Bounds on ground-state correlations in the Hubbard model on the stub chain at n = 1

Spin-½ electrons move on an infinite one-dimensional lattice with sites A, B and C in each cell. Each cell's bonds, with the far end's cell offset in brackets, are of two types:
  α (backbone): A–B, B–A(1), with t = 1
  β (stubs): A–C, with t = 2
Coordination numbers are 3 for A, 2 for B, and 1 for C.

  H = −Σ_bonds t T_ij + Σ_sites (U/2) q_i²,

with T_ij = Σ_σ (c†_iσ c_jσ + h.c.) and q_i = n_i − 1. Here U = 12. There is n = 1 electron per site, and e is the ground-state energy per site. What can be proved about ⟨q(A0)²⟩ and ⟨S(A0)·S(C0)⟩, with S_i the spin at i, and about other local means, in any ground state averaged over the translations and point symmetries of H? Sites are named by position, so B1 is site B of cell 1.

Bounds and proved ranges are rounded outwards (lower ends down, upper ends up). Percentages and ratios come from the printed numbers.

Averaging also over spin rotations and the particle–hole symmetry changes none of the means bounded here. The state's expectation values (moments) have the given density, and obey four more kinds of constraint. Minimizing and maximizing a mean over all symmetric moments that do so is a semidefinite program, whose dual certifies the range.

Positivity: ⟨O†O⟩ ≥ 0 for every O on one bond, and for all linear combinations of the following. Operators are taken from windows: those of radius 0 to 3, counted in bonds, around the site B0 hold 1, 3, 7 and 9 sites. The largest supplies c_i; b_i. That of radius 2 supplies S_i; {n_i, n_i²}; c_i c_i; c†_i c_j; c_i c_j; q_i c_j; S_i c_j; c†_i c_j c_j; S_i S_j; S_i c_l; q_i c_l. Here a pair i, j is a bond; l is two bonds from i; b_iσ = (2n_i,−σ − 1)c_iσ. Adjoints and all spin components are included. Positivity is also imposed for all O on the sites B0 A1 B1 C1. These involve 748 moments and give e ≥ −0.47510.

Energy: a ground state lies below every trial state. Uncorrelated sites, filled at random so as to minimize just the on-site terms, have energy 0. A Hartree–Fock state (local spins up to 0.49, a net spin of 0.17 per site) gives e ≤ −0.32940. Matrix-product states of bond dimension 16 and 40 give e ≤ −0.47348 and −0.47349, the last with Sᶻ = 1/2 per cell. So the moments' energy is held below −0.47349.

Stationarity: ⟨[H, O]⟩ = 0 for every number-conserving O. A search among O of low degree gave 27 independent equations with no new moments, raising the bound to −0.47468. Of four simple examples, the three most violated without stationarity follow. We write P_ij = c†_i↑ c†_i↓ c_j↓ c_j↑ + h.c., X_ij = Σ_σ (c†_iσ c_jσ + h.c.)(n_i,−σ − ½), Y_ij = Σ_σ (c†_iσ c_jσ + h.c.)(n_i,−σ − n_j,−σ)², S_ij = ½ c†_i σ c_j + h.c. (σ being the Pauli matrices) and R_kij = c†_k↑ c†_k↓ (c_i↓ c_j↑ + c_j↓ c_i↑) + h.c.
O = Σ_σ (n_i,−σ − ½) c†_iσ c_jσ − h.c., with i = A0, j = C0, gives after merging equivalent terms
  −2 + 4⟨q(A0)²⟩ − 2⟨q(A0) q(C0)⟩ + 8⟨S(A0)·S(C0)⟩ + 4⟨P(A0,C0)⟩ + 6⟨Y(A0,C0)⟩ − ⟨q(A0) T(B0,C0)⟩ + 4⟨S(A0)·S(B0,C0)⟩ + 2⟨R(A0,B0,C0)⟩ = 0.
From the best trial state's unrounded means these terms are about −2.0000, 0.3926, 0.1596, −5.1190, 0.3191, 6.3038, 0.0539, −0.2179 and 0.1079, which cancel to four decimals. Without stationarity, the moments found at the lowest and highest ⟨q(A0)²⟩ make it −0.48 and 0.45.
O = Σ_σ (n_i,−σ − ½) c†_iσ c_jσ − h.c., with i = C0, j = A0, gives after merging equivalent terms
  −2 + 4⟨q(C0)²⟩ − 2⟨q(A0) q(C0)⟩ + 8⟨S(A0)·S(C0)⟩ + 4⟨P(A0,C0)⟩ + 6⟨Y(A0,C0)⟩ + 2⟨X(C0,B0)⟩ = 0.
From the best trial state's unrounded means these terms are about −2.00, 0.33, 0.16, −5.12, 0.32, 6.30 and 0.01, which cancel to two decimals. Without stationarity, the moments found at the lowest and highest ⟨q(A0)²⟩ make it −0.46 and 0.45.
O = Σ_σ (n_i,−σ − ½) c†_iσ c_jσ − h.c., with i = A1, j = B1, gives after merging equivalent terms
  −1 + 2⟨q(A1)²⟩ − ⟨q(A1) q(B1)⟩ + 4⟨S(A1)·S(B1)⟩ + 2⟨P(A1,B1)⟩ + 6⟨Y(A1,B1)⟩ + ⟨X(A1,A2)⟩ − ⟨q(A1) T(B1,C1)⟩ + 4⟨S(A1)·S(B1,C1)⟩ + 2⟨R(A1,B1,C1)⟩ − 0.5⟨q(A1) T(B0,B1)⟩ + 2⟨S(A1)·S(B0,B1)⟩ + ⟨R(A1,B0,B1)⟩ = 0.
From the best trial state's unrounded means these terms are about −1.00000, 0.19630, 0.00898, −0.51232, 0.01796, 1.34850, 0.00515, 0.05394, −0.21792, 0.10788, 0.00899, −0.03546 and 0.01798, with sum −0.00002. Without stationarity, the moments found at the lowest and highest ⟨q(A0)²⟩ make it −0.15 and 0.07.

Stability: the state is a ground state of H − μN for some chemical potential μ, so ⟨O†[H − μN, O]⟩ ≥ 0. This is imposed for linear combinations of one-site operators from the window of radius 2. Particle–hole symmetry allows μ = 0, so they may add or remove particles. For Hermitian O it is the sum rule ⟨[O, [H, O]]⟩ ≥ 0:
  O = q(A0) gives 2⟨T(A0,B0)⟩ + 2⟨T(A0,C0)⟩ ≥ 0.

The table has the proved ranges as constraints are added, and then as some are weakened again.
constraints | ⟨q(A0)²⟩ | ⟨S(A0)·S(C0)⟩ | seconds
single bonds and energy | 0.0101 to 0.3524 | −0.7424 to 0.1636 | <0.1
positivity and energy | 0.0878 to 0.1097 | −0.6577 to −0.6044 | 3
+ stationarity | 0.0976 to 0.0998 | −0.6554 to −0.6175 | 3
+ stability | 0.0976 to 0.0998 | −0.6554 to −0.6175 | 4
all four, with the mean-field ceiling −0.32940 | 0.0672 to 0.1395 | −0.6767 to −0.1428 | 3
no energy ceiling | 0.0000 to 0.1450 | −0.6767 to 0.2500 | 3
no energy ceiling and no stability | 0.0000 to 1.0000 | −0.6768 to 0.2500 | 3
For ⟨q(A0)²⟩, stationarity narrows the range by 90%. With no ceiling it is 66 times as wide, and there stability cuts 86% of the range. For ⟨S(A0)·S(C0)⟩, stationarity narrows the range by 29%. With no ceiling it is 24 times as wide.

With all constraints, the proved ranges are these, beside uncertified values.
mean | bonds apart | proved range | best trial state | mean field
⟨q(A0)²⟩ | 0 | 0.0976 to 0.0998 | 0.0982 | 0.0796
⟨q(B0)²⟩ | 0 | 0.0192 to 0.0236 | 0.0208 | 0.0264
⟨q(C0)²⟩ | 0 | 0.0802 to 0.0839 | 0.0823 | 0.0547
⟨T(A0,C0)⟩ | 1 | 1.037 to 1.083 | 1.064 | 0.657
⟨T(A0,B0)⟩ | 1 | 0.231 to 0.279 | 0.250 | 0.319
⟨S(A0)·S(C0)⟩ | 1 | −0.6554 to −0.6175 | −0.6399 | −0.2568
⟨S(A0)·S(B0)⟩ | 1 | −0.165 to −0.091 | −0.128 | −0.233
⟨S(A0)·S(A1)⟩ | 2 | −0.039 to 0.070 | 0.020 | 0.210
⟨S(B0)·S(C0)⟩ | 2 | 0.083 to 0.139 | 0.113 | 0.230
⟨S(B0)·S(B1)⟩ | 2 | 0.149 to 0.243 | 0.232 | 0.237
⟨q(A0) q(B0)⟩ | 1 | −0.0106 to −0.0081 | −0.0090 | −0.0127
⟨q(A0) q(C0)⟩ | 1 | −0.0813 to −0.0776 | −0.0798 | −0.0539
⟨q(B0) q(B1)⟩ | 2 | −0.0028 to 0.0026 | −0.0002 | −0.0001
⟨q(A0) q(A1)⟩ | 2 | −0.008 to 0.007 | −0.0002 | −0.00007
⟨q(B0) q(C0)⟩ | 2 | −0.0018 to −0.0005 | −0.0012 | −0.0004
⟨P(A0,B0)⟩ | 1 | 0.0081 to 0.0105 | 0.0090 | 0.0127

The sign of the spin correlation is antiferromagnetic for ⟨S(A0)·S(C0)⟩ and ⟨S(A0)·S(B0)⟩, and ferromagnetic for ⟨S(B0)·S(C0)⟩ and ⟨S(B0)·S(B1)⟩, and left open for ⟨S(A0)·S(A1)⟩. The ranges prove, for instance, ⟨q(A0)²⟩ > ⟨q(B0)²⟩, ⟨q(A0)²⟩ > ⟨q(C0)²⟩, ⟨q(C0)²⟩ > ⟨q(B0)²⟩ and ⟨T(A0,C0)⟩ > ⟨T(A0,B0)⟩. They exclude the mean-field value of 13 of these means. The energy itself is known to 0.25% of the 0.47349 gained over the uncorrelated sites: −0.47468 ≤ e ≤ −0.47349.